The Ising ferromagnet in a field on the dual bow-tie lattice, from its Lee–Yang zeros

The infinite dual bow-tie lattice has sites A, B and C in each cell (r₁,r₂). The bonds are A–B, A–B(1,0), A–C(0,−1), B–C, B–C(−1,0) and their translates, where a bare letter means cell 0. Relative to all spins up, each bond of unlike spins has weight u = e^(−2βJ) = 1/2, and each down spin z = e^(−2βh) = 1/2. Bound p = lim (ln Z)/N per site.

Bounds, including that on the zeros' angle, are rounded outwards (lower ones down, upper ones up). Gaps come from the printed numbers.

By Lee and Yang all zeros lie at z = e^(iθ), so p is the mean of g(x) = ½ ln(1/4 + (1/2)x) over x = 2 − 2cos θ in [0, 4], and g's derivatives alternate in sign. The cluster expansion p = Σ bₖzᵏ gives cₖ = ⟨cos kθ⟩ = −k bₖ, and then ⟨x⟩ = 2 − 2c₁, ⟨x²⟩ = 6 − 8c₁ + 2c₂, and so on.

A cell has two sites of coordination 3 and one site of coordination 4, five bonds, no triangles and one four-ring. Expanding the density of down spins on Weitz's tree of self-avoiding walks gives, per cell of three sites:
3b₁ = 2u³ + u⁴, so c₁ = −5/48
3b₂ = u⁴ + 4u⁵ − 2u⁶ − 4u⁷ − (1/2)u⁸, so c₂ = −21/256
3b₃ = 10u⁶ − 24u⁸ − (16/3)u⁹ + 14u¹⁰ + 6u¹¹ + (1/3)u¹², so c₃ ≈ −0.06877
3b₄ = u⁶ + 16u⁷ + (27/2)u⁸ − 72u⁹ − 66u¹⁰ + 96u¹¹ + 94u¹² − 32u¹³ − 43u¹⁴ − 8u¹⁵ − (1/4)u¹⁶, so c₄ ≈ −0.06844
3b₅ = 6u⁷ + 19u⁸ + 44u⁹ − 134u¹⁰ − 352u¹¹ + 272u¹² + 776u¹³ − 130u¹⁴ − (3518/5)u¹⁵ − 123u¹⁶ + 220u¹⁷ + 96u¹⁸ + 10u¹⁹ + (1/5)u²⁰, so c₅ ≈ −0.06035
3b₆ = 20u⁸ + 24u⁹ + 72u¹⁰ − 160u¹¹ − (3497/3)u¹² + 120u¹³ + 3850u¹⁴ + (3088/3)u¹⁵ − 5520u¹⁶ − 2696u¹⁷ + (10516/3)u¹⁸ + 2480u¹⁹ − 582u²⁰ − (2356/3)u²¹ − 180u²² − 12u²³ − (1/6)u²⁴, so c₆ ≈ −0.05196
The next cₖ are about −0.0421, −0.0362, −0.0290, −0.0215, −0.0146, −0.00810, −0.00167, 0.00346.

For k = 0, 1, …, the moments mₖ = ⟨xᵏ⟩ begin 1, 53/24, 2561/384, 136877/6144, 7671281/98304, then about 281.003. The means of (4 − x)xᵏ begin 43/24, 277/128, 9009/2048, 362949/32768, then about 31.1418. These means, and the rules and series below, use the unrounded cₖ.

A Gauss, Radau or Lobatto rule replaces the spectrum by a few weighted nodes with the same moments up to order K, fixing none, one or both ends of x's range as nodes. The others are the roots of a polynomial that is orthogonal under the weight which vanishes at those ends. The rule integrates a Hermite interpolant of g, whose remainder has one sign, so rules with a node at 0 give lower bounds and the others upper bounds.
K = 1: Lobatto gives (43/96) g(0) + (53/96) g(4) ≈ −0.3105 + 0.2239, so p ≥ −0.087.
   Gauss gives g(53/24), so p ≤ 0.152.
K = 2: Radau gives 0.2688 g(0) + 0.7312 g(2561/848) ≈ −0.1863 + 0.2067, so p ≥ 0.020.
   Radau gives 0.6417 g(831/688) + 0.3583 g(4) ≈ −0.0507 + 0.1453, so p ≤ 0.095.
K = 3: Lobatto gives 0.18176 g(0) + 0.54116 g(2.033) + 0.27708 g(4) ≈ −0.126 + 0.064 + 0.112, so p ≥ 0.050.
   Gauss, from the roots of 6608x² − 27833x + 17394, gives 0.4619 g(0.7632) + 0.5381 g(3.449) ≈ −0.106 + 0.183, so p ≤ 0.077.
K = 4: Radau, from the roots of 7421440x² − 37357264x + 37951563, gives 0.1304 g(0) + 0.4259 g(1.412) + 0.4437 g(3.622) ≈ −0.090 − 0.010 + 0.160, so p ≥ 0.060.
   Radau, from the roots of 1676800x² − 5413552x + 2421849, gives 0.3562 g(0.5365) + 0.4266 g(2.692) + 0.2172 g(4) ≈ −0.117 + 0.100 + 0.088, so p ≤ 0.071.

Gaps are relative to the last row's midpoint, p ≈ 0.0669, and some odd K are skipped.
K | p ≥ | p ≤ | gap/p
5 | 0.0642 | 0.0685 | 6.4%
6 | 0.0657 | 0.0675 | 2.7%
7 | 0.06639 | 0.06713 | 1.1%
8 | 0.06665 | 0.06698 | 0.49%
10 | 0.066819 | 0.066880 | 0.091%
12 | 0.066850 | 0.066863 | 0.019%
14 | 0.0668565 | 0.0668590 | 0.0037%
These rules and 14 exact moments took 3 s. Up to K = 1 the lower rules don't beat the trivial p ≥ 0. The cluster expansion begins 5/96 + 21/2048 + 845/294912 + 4485/4194304 ≈ 0.06627. Over a range of z, until the bounds grow wide, K = 8 gives:
z | p ≥ | p ≤
1/10 | 0.010851 | 0.010852
1/4 | 0.029044 | 0.029045
1/2 | 0.06665 | 0.06698
3/4 | 0.1153 | 0.1248

The magnetization is M = ⟨(3/4)/(1/4 + (1/2)x)⟩. That function's derivatives have the opposite signs, so the K = 14 rules swap sides and give 0.822539 ≤ M ≤ 0.822609. The lowest node of the upper rule for p, x = 0.125, proves that zeros come within 0.356 radians of z = 1.